Weighted Anderson clusters for the spin-½ Heisenberg twisted AB₂ chain

Each cell n ∈ ℤ has spins aₙ, bₙ and cₙ of length ½ (ħ = 1), and

H = Σₙ [aₙ·bₙ + cₙ·aₙ₊₁ + 1.5 (aₙ·cₙ + bₙ·aₙ₊₁)].

Bound the ground-state energy per cell, e, by sharing each coupling among its copies in a finite cluster, equally and then optimally.

Gaps and percentage ranges come from the printed, rounded bounds, and the ranges are rounded outwards (lower ends down, upper ends up).

If the translates of K add up to H, then e is at least K's lowest level. All bounds are verified and rounded outwards. On the consecutive sites a₁, b₁, c₁, a₂ (written a₁…a₂), equal shares give

K = a₁·b₁ + c₁·a₂ + (3/2) (a₁·c₁ + b₁·a₂).

For total spin 0, with a₁ + b₁ of length 0 or 1, the matrix is [[−3/2, −3√3/4], [−3√3/4, −1]]. The sectors of K begin at −(5 + 2√7)/4 ≈ −2.573 for total spin 0 (2 multiplets), −1.25 for 1 (3) and 1.25 for 2 (1). So e ≥ −2.573.

On a₁…a₃, equal shares give

K = (1/2) (a₁·b₁ + a₂·b₂ + c₁·a₂ + c₂·a₃) + (3/4) (a₁·c₁ + a₂·c₂ + b₁·a₂ + b₂·a₃).

The sectors of K begin at −2.170 for total spin ½ (14 multiplets), −1.416 for 3/2 (14), −0.448 for 5/2 (6) and 1.25 for 7/2 (1). So e ≥ −2.170.

The lowest multiplet has ⟨a₁·b₁⟩ = −0.35 and ⟨a₂·b₂⟩ = −0.26; ⟨c₁·a₂⟩ = −0.26 and ⟨c₂·a₃⟩ = −0.35; ⟨a₁·c₁⟩ = −0.61 and ⟨a₂·c₂⟩ = −0.43; ⟨b₁·a₂⟩ = −0.43 and ⟨b₂·a₃⟩ = −0.61. To first order, moving part of a positive coupling to a copy with a higher mean raises the level. Optimizing and rounding gives

K = −0.04 a₁·b₁ + 1.04 a₂·b₂ + 1.04 c₁·a₂ − 0.04 c₂·a₃ + 0.04 a₁·c₁ + 1.46 a₂·c₂ + 1.46 b₁·a₂ + 0.04 b₂·a₃.

The sectors of K begin at −1.903 for total spin ½, −1.900 for 3/2, −1.895 for 5/2 and 1.25 for 7/2. So e ≥ −1.903.

Matrix-product states of bond dimension χ give e ≤ −1.639 (χ = 2), −1.8523 (χ = 4) and −1.8526 (χ = 8 to 48). For 13 of the 29 clusters tried, picked by their results, the table has the lower bound with equal shares, that level's total spin, and the bound with optimized shares. A gap is the distance to −1.8526 as a fraction of |e| ≈ 1.8526.

cluster | spins | states | equal shares | total spin | gap | optimized | gap | time
a₁…a₂ | 4 | 16 | −2.573 | 0 | 39% | −2.573 | 39% | 0.01 s
b₁…c₂ | 5 | 32 | −1.906 | 3/2 | 2.9% | −1.906 | 2.9% | 0.01 s
a₁…c₂ | 6 | 64 | −2.081 | 1 | 12% | −1.905 | 2.8% | 0.03 s
a₁…a₃ | 7 | 128 | −2.170 | ½ | 17% | −1.903 | 2.7% | 0.04 s
b₁…c₃ | 8 | 256 | −1.881 | 2 | 1.5% | −1.879 | 1.4% | 0.1 s
a₁…c₃ | 9 | 512 | −1.992 | 3/2 | 7.5% | −1.877 | 1.3% | 0.2 s
a₁…a₄ | 10 | 1024 | −2.058 | 1 | 11% | −1.877 | 1.3% | 0.2 s
b₁…c₄ | 11 | 2048 | −1.872 | 5/2 | 1.0% | −1.868 | 0.83% | 0.4 s
a₁…c₄ | 12 | 4096 | −1.952 | 2 | 5.4% | −1.867 | 0.78% | 1 s
b₁…a₅ | 12 | 4096 | −1.952 | 2 | 5.4% | −1.867 | 0.78% | 1 s
c₁…b₅ | 12 | 4096 | −2.015 | 2 | 8.8% | −1.876 | 1.3% | 3 s
a₁…a₅ | 13 | 8192 | −2.006 | 3/2 | 8.3% | −1.866 | 0.72% | 4 s
b₁…c₅ | 14 | 16384 | −1.867 | 3 | 0.78% | −1.8616 | 0.49% | 13 s

So −1.8616 ≤ e ≤ −1.8526. The lower bound comes from the row b₁…c₅, by a separate certificate that is not printed. The cluster c₁…b₅, which cuts a₁·c₁, b₁·a₂ on the left and a₅·c₅, b₅·a₆ on the right, leaves an optimized gap of 0.0234, which is 1.6 times the 0.0144 of b₁…a₅, which cuts a₁·b₁, a₁·c₁ on the left and a₅·b₅, a₅·c₅ on the right. On b₁…c₄ optimizing gains 0.004. With the rest kept equal, reweighting aₙ·bₙ and cₙ·aₙ₊₁ alone recovers 23% of the unrounded gain; aₙ·cₙ and bₙ·aₙ₊₁ alone, 18% (separate gains need not add up).

On b₁…c₅, the rounded shares below, listed from left to right, prove e ≥ −1.8617. This cluster's −1.8616 in the table above uses the shares before rounding. At the optimum, some state of the lowest level gives all copies of a term one mean. The means are uncertified.

term | copies' means at equal shares | new shares | common mean at the optimum | trial state
aₙ·bₙ | −0.28, −0.29, −0.29, −0.31 | 0.14, 0.39, 0.36, 0.11 | −0.292 | −0.288
cₙ·aₙ₊₁ | −0.31, −0.29, −0.29, −0.28 | 0.11, 0.36, 0.39, 0.14 | −0.292 | −0.288
aₙ·cₙ | −0.41, −0.43, −0.43, −0.45 | 0.21, 0.57, 0.55, 0.17 | −0.426 | −0.426
bₙ·aₙ₊₁ | −0.45, −0.43, −0.43, −0.41 | 0.18, 0.54, 0.57, 0.21 | −0.426 | −0.426

The classical energy is −1.25, so fluctuations deepen it by 48.2 to 49.0%. Linear spin-wave theory gives −1.8156, above [−1.8616, −1.8526].

With coupling J on aₙ·cₙ and bₙ·aₙ₊₁, the cluster a₁…a₃ has these rounded best shares. The upper bounds use χ ≤ 16.

J | equal-share bound | shares of aₙ·bₙ | cₙ·aₙ₊₁ | aₙ·cₙ | bₙ·aₙ₊₁ | e ≥ | e ≤
0.375 | −1.310 | 0, 1 | 1, 0 | 0, 0.375 | 0.4, −0.025 | −1.126 | −1.093
0.75 | −1.500 | 0, 1 | 1, 0 | 0, 0.75 | 0.75, 0 | −1.324 | −1.284
2.25 | −3.003 | 0, 1 | 1, 0 | 0, 2.25 | 2.25, 0 | −2.582 | −2.524
3 | −3.889 | −0.1, 1.1 | 1.1, −0.1 | 0.1, 2.9 | 2.9, 0.1 | −3.277 | −3.233